Two-electron density-matrix bounds for the phosphinomethyl anion (H₂CPH₂⁻), (6e, 6o)

The model geometry is C1, with these bond lengths in Å: C–P 1.74; C–H1 1.09; C–H2 1.10; P–H3 1.45; P–H4 1.49. Angles: H1–C–P 113°, H2–C–P 122°, H3–P–C 105°, H4–P–C 113°. Dihedrals: H1–C–P–H3 −160°, H2–C–P–H3 58°, H4–P–C–H1 106°. H is the Coulomb Hamiltonian of 6 electrons in the 6 natural orbitals of a singlet CASSCF/def2-SVP solution, with 10 inner orbitals kept full. This finite model is defined by its integrals in double precision, and its lower bounds say nothing about the continuum.

Orbitals (main atomic weights):
1: σ(C–H); H1 1s 29%, C 2p 25%, C 2s 21%
2: σ(C–H2); C 2p 41%, H2 1s 32%
3: σ(P–H3); H3 1s 41%, P 3p 24%, C 2p 15%
4: σ*(P–H3); H3 1s 39%, P 3p 33%
5: σ*(C–H); H2 1s 34%, C 2s 27%, C 2p 19%
6: σ*(C–H); C 2p 40%, H1 1s 28%

The determinant Φ with occupations |222000⟩ lies at −380.7029 hartree. E is H's lowest singlet eigenvalue, in millihartree (mEh) from there, and −E will be called the correlation energy. How closely does each positivity condition bound E, and what does it forbid?

Energy bounds are rounded outwards (lower ones down, upper ones up). The gaps and percentages that follow come from the printed numbers, and are rounded down where marked ≥.

⟨H⟩ is linear in the one- and two-electron density matrices (the moments), so its minimum under conditions that every state obeys is a lower bound, here certified in interval arithmetic. The minimizing moments are called the optimum. With annihilators a, occupations n = a†a and their total N, ⟨B†B⟩ ≥ 0 for any linear combination B of monomials aa (D), a†a† (Q) or a†a (G). For aaa (T1) or a†aa (T2), the three-electron terms cancel in ⟨B†B + BB†⟩ ≥ 0. The moments are spin-invariant, and obey the sum rules ⟨X(N − 6)⟩ = ⟨XS_z⟩ = 0 for X = 1 or a†a. So the 6 electrons form 6 singlet and 9 triplet pairs, as do the 6 holes. The 372 distinct moments fill blocks of these sizes.
operators | size
D, Q, spin 0 | 21
D, Q, spin 1 | 15
G, spin 0 | 36
G, spin 1 | 36
T1, spin 1/2 | 70
T1, spin 3/2 | 20
T2, spin 1/2 | 216
T2, spin 3/2 | 90

H couples Φ by V = 98 mEh to a function with occupations |220200⟩ that lies Δ = 1450 above it, so those two alone reach about Δ/2 − √(V² + Δ²/4) = −6.6. Full CI (175 singlet functions) gives a state Ψ with the leading weights |222000⟩ 0.972, |220200⟩ 0.0053, |112011⟩ 0.0026, |022020⟩ 0.0020, |202020⟩ 0.0020, |211200⟩ 0.0019 and occupations 1.983, 1.981, 1.978, 0.021, 0.019, 0.017. Ψ proves E ≤ −47.5377 and is numerically exact, so a lower bound's gap to that is its own slack. Among cheaper upper bounds, CISD (55 functions) gives −46.61, CISDT (120 functions) gives −46.66 and CISDTQ (165 functions) gives −47.5326.

In the ladder, Pauli caps each spin orbital at one electron. An eigenvalue is the least value of a condition's mean square over B with coefficients of norm 1, and the last column has those below −10⁻⁵ of the next two conditions, at each optimum.
conditions | E ≥ | gap | gap over −E | seconds | eigenvalues
D | −2048 | 2000.4623 | 4208% | 0.04 | Q −2.0, G −6.0
D+Pauli | −1328 | 1280.4623 | 2694% | 0.04 | Q −1.0, G −2.2
DQ | −103.3 | 55.7623 | 117% | 0.06 | G −0.28, T1 −0.049
DG | −49.315 | 1.7773 | 3.7% | 0.1 | Q −0.013, T1 −0.011
DQG | −48.625 | 1.0873 | 2.3% | 0.1 | T1 −0.0017, T2 −0.0033
DQG+T1 | −47.6742 | 0.1365 | 0.29% | 0.2 | T2 −0.00051
DQG+T2 | −47.5500 | 0.0123 | 0.026% | 1.3 | –
DQG+T1+T2 | −47.5496 | 0.0119 | 0.025% | 1.4 | –

D alone lets orbital 1 [σ(C–H)] hold 2.84 electrons, and Pauli closes 36% of the D gap.

The D+Pauli optimum violates Q, for example on orbitals 1 [σ(C–H)] and 2 [σ(C–H2)]. Take B₁ = a†₂↑a†₂↓ and B₂ = a†₁↑a†₁↓.
rounded mean of | Ψ | D+Pauli
B₁†B₁ = (1−n₂↑)(1−n₂↓) = 1 − n₂↑ − n₂↓ + n₂↑n₂↓ | 0.005 | 0.110
B₂†B₂ = (1−n₁↑)(1−n₁↓) = 1 − n₁↑ − n₁↓ + n₁↑n₁↓ | 0.004 | −0.051
B₁†B₂ = a₂↓a₂↑a†₁↑a†₁↓ = a†₁↑a†₁↓a₂↓a₂↑ | 0.002 | −0.668
The last column's −0.051 for B₂ is already impossible, and the cross term makes it worse. For B = B₁ + B₂, ⟨B†B⟩ = 0.110 − 0.051 − 2×0.668 = −1.277, against 0.013 in Ψ. In all, Q closes 96% of the D+Pauli gap. Imposing this 2×2 block alone gives E ≥ −1289, or 3.2% of the gain from Q. All of Q on these 2 orbitals gives E ≥ −1225, or 8.4% of that gain.

The DQ optimum violates G, for example on orbital 4 [σ*(P–H3)]. For B = a†₄↑a₄↓, B†B = (1−n₄↑)n₄↓ = n₄↓ − n₄↑n₄↓ has the mean 0.001 in Ψ, but −0.009 in that optimum. In all, G closes 98% of the DQ gap. Imposing this inequality alone gives E ≥ −102.0, or 2.4% of the gain from G.

The DG optimum violates Q, for example on orbitals 1 [σ(C–H)], 2 [σ(C–H2)] and 5 [σ*(C–H)]. Take B₁ = a†₅↑a†₅↓, B₂ = a†₂↑a†₂↓ and B₃ = a†₁↑a†₁↓.
rounded mean of | Ψ | DG
B₁†B₁ = (1−n₅↑)(1−n₅↓) = 1 − n₅↑ − n₅↓ + n₅↑n₅↓ | 0.9867 | 0.9891
B₂†B₂ = (1−n₂↑)(1−n₂↓) = 1 − n₂↑ − n₂↓ + n₂↑n₂↓ | 0.0050 | 0.0041
B₃†B₃ = (1−n₁↑)(1−n₁↓) = 1 − n₁↑ − n₁↓ + n₁↑n₁↓ | 0.0039 | 0.0041
B₁†B₂ = a₅↓a₅↑a†₂↑a†₂↓ = a†₂↑a†₂↓a₅↓a₅↑ | −0.0448 | −0.0462
B₁†B₃ = a₅↓a₅↑a†₁↑a†₁↓ = a†₁↑a†₁↓a₅↓a₅↑ | −0.0451 | −0.0575
B₂†B₃ = a₂↓a₂↑a†₁↑a†₁↓ = a†₁↑a†₁↓a₂↓a₂↑ | 0.0024 | −0.0012
For B = B₁ + 7B₂ + 8B₃, the last column gives ⟨B†B⟩ = 0.9891 + 49×0.0041 + 64×0.0041 − 14×0.0462 − 16×0.0575 − 112×0.0012 = −0.2488, against 0.4013 in Ψ. In all, Q closes 39% of the DG gap. Imposing this 3×3 block alone gives E ≥ −49.306, or 1.3% of the gain from Q. All of Q on these 3 orbitals gives E ≥ −49.232, or 12% of that gain.

The DQG optimum violates T1, for example on orbitals 1 [σ(C–H)], 2 [σ(C–H2)], 3 [σ(P–H3)] and 4 [σ*(P–H3)]. Take B₁ = a₄↓a₃↑a₁↑ and B₂ = a₄↓a₃↑a₂↑ (braces are anticommutators).
rounded mean of | Ψ | DQG
{B₁†, B₁} = n₁↑n₃↑n₄↓ + (1−n₁↑)(1−n₃↑)(1−n₄↓) = 1 − n₁↑ − n₃↑ − n₄↓ + n₁↑n₃↑ + n₁↑n₄↓ + n₃↑n₄↓ | 0.00192 | 0.00121
{B₂†, B₂} = n₂↑n₃↑n₄↓ + (1−n₂↑)(1−n₃↑)(1−n₄↓) | 0.00127 | 0.00072
{B₁†, B₂} = [n₃↑n₄↓ − (1−n₃↑)(1−n₄↓)]a†₁↑a₂↑ = −(1 − n₃↑ − n₄↓)a†₁↑a₂↑ | −0.00140 | −0.00113
In the last column the cross term's size exceeds the Cauchy–Schwarz limit √(0.00121×0.00072) = 0.00093. For B = B₁ + B₂, ⟨B†B + BB†⟩ = 0.00121 + 0.00072 − 2×0.00113 = −0.00033, against 0.00039 in Ψ. In all, T1 closes 87% of the DQG gap. Imposing this 2×2 block alone gives E ≥ −48.623, or 0.2% of the gain from T1. All of T1 on these 4 orbitals gives E ≥ −48.595, or 3.2% of that gain.

The DQG optimum violates T2, for example on orbitals 1 [σ(C–H)], 2 [σ(C–H2)] and 5, 6 [σ*(C–H)]. Take B₁ = a†₂↓a₅↑a₁↑, B₂ = a†₂↓a₅↑a₂↑ and B₃ = a†₅↓a₆↑a₅↑.
rounded mean of | Ψ | DQG
{B₁†, B₁} = n₁↑(1−n₂↓)n₅↑ + (1−n₁↑)n₂↓(1−n₅↑) = n₂↓ − n₁↑n₂↓ + n₁↑n₅↑ − n₂↓n₅↑ | 0.00567 | 0.00478
{B₂†, B₂} = n₂↑(1−n₂↓)n₅↑ + (1−n₂↑)n₂↓(1−n₅↑) | 0.00487 | 0.00382
{B₃†, B₃} = n₅↑(1−n₅↓)n₆↑ + (1−n₅↑)n₅↓(1−n₆↑) | 0.00091 | 0.00026
{B₁†, B₂} = [(1−n₂↓)n₅↑ − n₂↓(1−n₅↑)]a†₁↑a₂↑ = −(n₂↓ − n₅↑)a†₁↑a₂↑ | 0.00430 | 0.00389
{B₁†, B₃} = −[n₅↑ + (1−n₅↑)]a†₁↑a†₅↓a₆↑a₂↓ = −a†₁↑a†₅↓a₆↑a₂↓ | −0.00108 | −0.00106
{B₂†, B₃} = −[n₅↑ + (1−n₅↑)]a†₂↑a†₅↓a₆↑a₂↓ = −a†₂↑a†₅↓a₆↑a₂↓ | −0.00050 | −0.00044
For B = B₁ − B₂ + 2B₃, the last column gives ⟨B†B + BB†⟩ = 0.00478 + 0.00382 + 4×0.00026 − 2×0.00389 − 4×0.00106 + 4×0.00044 = −0.00062, against 0.00326 in Ψ. In all, T2 closes 99% of the DQG gap. Imposing this 3×3 block alone gains next to nothing. All of T2 on these 4 orbitals gives E ≥ −48.480, or 13% of the gain from T2.

T2 closes 91% of the DQG+T1 gap. Its eigenvalue −0.00051 at that optimum belongs to B = 0.39 n₄↑a₃↑ + 0.37 n₄↓a₃↑ − 0.24 n₃↓a₃↑ + 0.21 n₄↓a₂↑ + 0.21 n₄↑a₂↑ + …

The optima's moments, here and above, are uncertified. In this selection, n with no arrow counts both spins, and S is an orbital's spin.
rounded mean of | Ψ | DQG+T1+T2 | DQG+T1 | DQG | DQ
n₁ | 1.983 | 1.983 | 1.983 | 1.982 | 1.967
n₂ | 1.981 | 1.981 | 1.981 | 1.981 | 1.967
n₃ | 1.978 | 1.978 | 1.978 | 1.978 | 1.967
n₄ | 0.021 | 0.021 | 0.021 | 0.021 | 0.033
n₅ | 0.019 | 0.019 | 0.019 | 0.019 | 0.033
n₆ | 0.017 | 0.017 | 0.017 | 0.018 | 0.033
a†₄↑a†₄↓a₃↓a₃↑ | −0.073 | −0.073 | −0.072 | −0.076 | −0.108
a†₅↑a†₅↓a₁↓a₁↑ | −0.045 | −0.045 | −0.045 | −0.054 | −0.099
a†₅↑a†₅↓a₂↓a₂↑ | −0.045 | −0.045 | −0.045 | −0.044 | −0.055
S₅·S₆ | −0.004 | −0.004 | −0.004 | −0.003 | −0.002

So −47.5496 ≤ E ≤ −47.5377. CISD provably holds at least 46.61/48.625 ≥ 95.8% of the correlation energy by DQG, and 46.61/47.5496 ≥ 98.0% by DQG+T1+T2.